Three electrons in a lattice of four wells, in one dimension

Three electrons (ħ = m = 1) move in the continuum between hard walls at x = ±8, in the potential v(x) = 0.25 cos(πx/2). They have the softened Coulomb repulsion w(r) = 0.5/√(r² + 1). E is the lowest doublet, and E′ the lowest quartet.

Bounds, including those on w, one-electron levels and Onsager's cost, are rounded outwards (lower ones down, upper ones up). Gaps come from the printed numbers.

The lowest one-electron levels are:
orbital | free wavenumber | energy to first order in v | certified at least
1 | (1/16)π | 0.019 + 0 | −0.008
2 | (1/8)π | 0.077 + 0 | 0.044
3 | (3/16)π | 0.173 + 0 | 0.122
4 | (1/4)π | 0.308 − 0.125 | 0.177
Dropping w gives E ≥ −2 × 0.008 + 0.044 = 0.028, and w ≥ w(16) ≥ 0.031 for each of three pairs raises that to 0.121.

Onsager: w is positive definite, so the three electrons with countercharges 0.6, 0.9 and 0.6 at −5.5, 0 and 5.5 have energy ≥ 0, self-terms included. In place of their repulsion, v gains 0.6w(|x + 5.5|) + 0.9w(|x|) + 0.6w(|x − 5.5|), at a cost of ½(3 + 0.6² + 0.9² + 0.6²)w(0) + 1.08w(5.5) + 0.36w(11) ≤ 1.246. The new levels give E ≥ 2 × 0.346 + 0.379 − 1.246 = −0.175, worse than dropping w.

A preliminary trial state gives E ≤ 0.41. Bazley's inequality w ≥ P[P(w + c)⁻¹P]⁻¹P − c holds for any projection P and shift c > 0. If P keeps the orbital products with energy under the cutoff 0.41 + 3c, all others stay at or above 0.41, and a finite matrix gives the bound. Projected singly, the pairs in the orbitals (1,1,2), even or odd under exchange, would trade means for harmonic means:
pair | number | ⟨w⟩ | 1/⟨1/(w + 0.02)⟩ − 0.02
(1,1) even | 1 | 0.212 | 0.147
(1,2) odd | 1.5 | 0.171 − 0.076 ≈ 0.095 | 0.082
(1,2) even | 0.5 | 0.171 + 0.076 ≈ 0.247 | 0.180
First order is about 0.028 + 0.212 + 1.5 × 0.095 + 0.5 × 0.247 ≈ 0.506. The cutoff 0.47 keeps 19 doublets and gives 0.398. The best trial state's main configurations in the first eight orbitals have these uncertified weights.
orbitals | energy | in that matrix's lowest state | in the best trial state
(1,1,2) | −2 × 0.008 + 0.044 = 0.028 | 0.6087 | 0.5875
(1,2,3) | −0.008 + 0.044 + 0.122 = 0.158 | 0.2057 | 0.2100
(1,1,4) | −2 × 0.008 + 0.177 = 0.161 | 0.0895 | 0.0958
(1,3,4) | −0.008 + 0.122 + 0.177 = 0.291 | 0.0473 | 0.0482
(2,3,3) | 0.044 + 2 × 0.122 = 0.288 | 0.0300 | 0.0315
(3,3,4) | 2 × 0.122 + 0.177 = 0.421 | 0.0071 | 0.0089
(2,4,4) | 0.044 + 2 × 0.177 = 0.398 | 0.0080 | 0.0079
all others | – | 0.0037 | 0.0102

Rayleigh–Ritz gives upper bounds, and gaps are relative to w's effect, 0.377.
c | cutoff | states | lower | upper | gap | time
0.02 | 0.47 | 19 | 0.398 | 0.410 | 3.2% | 20 ms
0.2 | 1.01 | 52 | 0.4040 | 0.4060 | 0.53% | 30 ms
0.5 | 1.91 | 139 | 0.40509 | 0.40540 | 0.082% | 40 ms
1 | 3.41 | 346 | 0.405268 | 0.405320 | 0.014% | 80 ms
2 | 6.41 | 934 | 0.4053014 | 0.4053075 | 0.0016% | 0.48 s
At the fixed cutoff 3.41, c = 0.05 gives 0.405111, c = 0.5 gives 0.405236, c = 1 gives 0.405268 and c = 1.1 gives only the omitted states' 3.41 − 3 × 1.1 = 0.11. Altogether 0.4053014 ≤ E ≤ 0.4053075.

The same method encloses the other state.
state | bound without w | main orbitals and weight | lower | upper | minus E
lowest quartet | 0.158 | (1,2,3), 90% | 0.4372730 | 0.4372805 | [0.0319655, 0.0319791]

Other repulsions give:
w | E | E′ − E
0.05/√(r² + 1) | [0.07678, 0.07679] | [0.11245, 0.11247]
0.125/√(r² + 1) | [0.14200, 0.14201] | [0.09062, 0.09064]
0.25/√(r² + 1) | [0.23971, 0.23973] | [0.06315, 0.06318]
0.75/√(r² + 1) | [0.54821, 0.54823] | [0.01770, 0.01774]